Interstitial ordering on the fluorite lattice, with V₁, V₂, ε_A and ε_B

The infinite fluorite lattice has sites (0,0,0) of type A and (1,1,−1), (1,1,1) of type B, repeated with periods (2,2,0), (2,0,2) and (0,2,2), with metric R² = x² + y² + z². Each site has an occupation n = 0 or 1, and H = Σ V nᵢnⱼ, counting each pair once, with couplings labelled by symmetry class. A particle also costs ε_A on type A and ε_B on type B. The particles model guest atoms in the octahedral (A) and tetrahedral (B) holes of an fcc metal, ignoring any lower symmetry of the host.

class | R² | example | pairs per site
1 | 3 | (0,0,0) to (1,1,1), A–B | 8/3
2 | 4 | (−1,1,1) to (1,1,1), B–B | 2

Bound the least energy per site E₀ at each filling θ from 0 to 1, for (V₁, V₂, ε_A, ε_B) = (2, 1, 0, 1), (4, 3, 0, 1), (8, 2, 1, 0) and (10, 9, 10, 0).

With spatial averages θ = ⟨n⟩ and P = ⟨nᵢnⱼ⟩, the energy per site is E = (8/3)V₁P₁ + 2V₂P₂ + (1/3)ε_A θ_A + (2/3)ε_B θ_B. An inequality that holds in every state of a small cluster can be averaged over all the cluster's symmetry images. That makes it a linear constraint on these moments in any configuration, periodic or not. Below, a, b, c, … are the values on a cluster's sites, in order, and brackets give the classes of their pairs. Coexisting domains of two structures attain the chord between their points (θ, E). Kanamori's method proves a chord to be E₀ by writing E minus the chord as a sum of nonnegative terms. Overall θ = (θ_A + 2θ_B)/3.

For (2, 1, 0, 1), E = (2/3)θ_B + (16/3)P₁ + 2P₂. A search of periodic cells suggests these structures, with moments (θ_A, θ_B, P₁, P₂):
I: the empty lattice; (0, 0, 0, 0); θ = 0, E = 0
II: particles on type A and vacancies on type B; (1, 0, 0, 0); θ = 1/3, E = 0
III: vacancies on type A and particles on type B; (0, 1, 0, 1); θ = 2/3, E = 8/3
IV: the full lattice; (1, 1, 1, 1); θ = 1, E = 8

Chord I–II is exact, as E = (2/3)θ_B + (16/3)P₁ + 2P₂ ≥ 0.
On the pair a (0,0,0), b (1,1,1) [types AB; in class 1], L₁ = ⟨(1−a)(1−b)⟩ = 1 − θ_A − θ_B + P₁ ≥ 0.
On the triangle a (0,0,0), b (−1,1,1), c (1,1,1) [types ABB; ab, ac in class 1; bc in 2], the integer N = a+b+c has ⟨N⟩ = θ_A + 2θ_B and ⟨N²⟩ = θ_A + 2θ_B + 4P₁ + 2P₂, so (N−1)(N−2) ≥ 0 gives L₂ = 1 − θ_A − 2θ_B + 2P₁ + P₂ ≥ 0.
Chord II–III is exact, as E − (8θ − 8/3) = (2/3)L₁ + 2L₂ + (2/3)P₁ ≥ 0.
On (−1,1,1), (1,1,1) [types BB; in class 2], L₃ = ⟨(1−a)(1−b)⟩ = 1 − 2θ_B + P₂ ≥ 0.
Chord III–IV is exact, as E − (16θ − 8) = (16/3)L₁ + 2L₃ + (2/3)(1 − θ_B) ≥ 0.

So at chemical potential μ the ground state has θ = 1/3 for 0 < μ < 8 and θ = 2/3 for 8 < μ < 16. A linear program at fixed θ also bounds E₀, starting from the range that the one-site moments leave each term alone (Fréchet's inequalities). At the θ of II and III these already give E₀ ≥ 0 and 8/3, which they attain. The L add nothing there.

For (4, 3, 0, 1), E = (2/3)θ_B + (32/3)P₁ + 6P₂. The candidates are:
I: θ = 0, E = 0
II: θ = 1/3, E = 0
V: vacancies only where x + y + z ≡ 1 mod 4 (3-site cell); (1, 1/2, 1/2, 0); θ = 2/3, E = 17/3
IV: θ = 1, E = 52/3

Chord I–II is exact, as E = (2/3)θ_B + (32/3)P₁ + 6P₂ ≥ 0.
Chord II–V is exact, as E − (17θ − 17/3) = (2/3)L₁ + 5L₂ + P₂ ≥ 0.
Chord V–IV is exact, as E − (35θ − 53/3) = (32/3)L₁ + 6L₃ + (1 − θ_A) ≥ 0.
So θ = 1/3 for 0 < μ < 17 and θ = 2/3 for 17 < μ < 35.

For (8, 2, 1, 0), E = (1/3)θ_A + (64/3)P₁ + 4P₂. The candidates are:
I: θ = 0, E = 0
VI: particles only where x + y + z ≡ 3 mod 4 (3-site cell); (0, 1/2, 0, 0); θ = 1/3, E = 0
III: θ = 2/3, E = 4
IV: θ = 1, E = 77/3

Chord I–VI is exact, as E = (1/3)θ_A + (64/3)P₁ + 4P₂ ≥ 0.
Chord VI–III is exact, as E − (12θ − 4) = (11/3)L₂ + (1/3)L₃ + 14P₁ ≥ 0.
Chord III–IV is exact, as E − (65θ − 118/3) = (64/3)L₁ + 4L₃ + 14(1 − θ_B) ≥ 0.
So θ = 1/3 for 0 < μ < 12 and θ = 2/3 for 12 < μ < 65.

For (10, 9, 10, 0), E = (10/3)θ_A + (80/3)P₁ + 18P₂. The candidates are:
I: θ = 0, E = 0
VI: θ = 1/3, E = 0
V: θ = 2/3, E = 50/3
IV: θ = 1, E = 48

Chord I–VI is exact, as E = (10/3)θ_A + (80/3)P₁ + 18P₂ ≥ 0.
Chord VI–V is exact, as E − (50θ − 50/3) = (40/3)L₂ + (10/3)L₃ + (4/3)P₂ ≥ 0.
Chord V–IV is exact, as E − (94θ − 46) = (80/3)L₁ + 18L₃ + (4/3)(1 − θ_A) ≥ 0.
So θ = 1/3 for 0 < μ < 50 and θ = 2/3 for 50 < μ < 94.

The searches whose results were kept took 0.5 s.